Proving the ground-state spin of an eight-site piece of the square lattice as a site energy varies

The sites, with one orbital each, lie on a square grid:

     1   2
 3   4   5   6
     7   8

The nine nearest-neighbour bonds are 1–2, 3–4–5–6, 7–8, 1–4, 2–5, 4–7 and 5–8. The Hamiltonian is H = −t Σ hᵢⱼ + U Σ nᵢ↑nᵢ↓ + V Σ (nᵢ − 1)(nⱼ − 1), where hᵢⱼ = Σσ (c†ᵢσ cⱼσ + h.c.) hops along a bond. Here t = 1, U = 12 and V = 3 on the bonds, so energies are in units of t.

Let H(λ) be this Hamiltonian with the energy of sites 3 and 6 lowered by λ. E(S) is the finite model's lowest energy with six electrons and total spin S. Which spin is lowest at each point of 0 ≤ λ ≤ 2?

Lower bounds are rounded down, intervals where the spin is proved are rounded inwards, and those that contain a crossing outwards. Percentages come from the printed intervals.

Values on a grid prove nothing in between, but each E is a minimum of functions linear in λ, and so is concave. It therefore lies above the chord through any two lower bounds, between their points, and below the straight line ⟨H(λ)⟩ of any one trial state, whose slope is that state's occupation of the shifted sites, with a minus sign. The lower bounds below come from verified Cholesky factorizations (the numbers of multiplets are 1176 for S = 0 and 1512 for S = 1; 7.3 s in all), and the lines from the lowest state at each point, rounded upwards.

λ | E(0) ≥ | line above E(0) | E(1) ≥ | line above E(1) | other spins ≥
0 | −5.0459 | −5.0458 − 1.3797λ | −4.9248 | −4.9247 − 1.5454λ | −4.5068
0.6 | −5.9424 | −4.984 − 1.5972λ | −5.9051 | −4.8787 − 1.7104λ | −5.5392
0.98 | −6.5694 | −4.9053 − 1.6979λ | −6.5693 | −4.8234 − 1.7814λ | −6.2301
1 | −6.6034 | −4.9008 − 1.7024λ | −6.6049 | −4.8203 − 1.7845λ | −6.2670
1.4 | −7.3006 | −4.8096 − 1.7792λ | −7.3300 | −4.7571 − 1.8376λ | −7.0146
2 | −8.3930 | −4.6811 − 1.8559λ | −8.4499 | −4.6671 − 1.8913λ | −8.1598

The lines above E(1) from λ = 1.4 and 2 meet at λ ≈ 1.676, at a height of −7.8369. The nearest rival chord, under E(0), is at −7.8031 there and clears both ends too, so S = 1 on that whole interval. The points were chosen one at a time, each near the middle of a long stretch that was still open. Using every interval's chords and the lines from its two ends, they decide this much:

point added | proved | share of the range left open
0 and 2 | S = 0 on (0, 0.31); S = 1 on (1.74, 2) | 72%
1 | S = 0 on (0, 0.4); S = 1 on (1, 1.27) and (1.45, 2) | 39%
0.6 | S = 0 on (0, 0.96); S = 1 on (0.99, 1.27) and (1.45, 2) | 11%
1.4 | S = 0 on (0, 0.96); S = 1 on (0.99, 2) | 1.5%
0.98 | S = 0 on (0, 0.9788); S = 1 on (0.9829, 2) | 0.21%

The singlet and the triplet cross somewhere in 0.9788 ≤ λ ≤ 0.9829. At λ = 0.98 their lines' slopes are −1.6979 and −1.7814, so raising λ favours the triplet.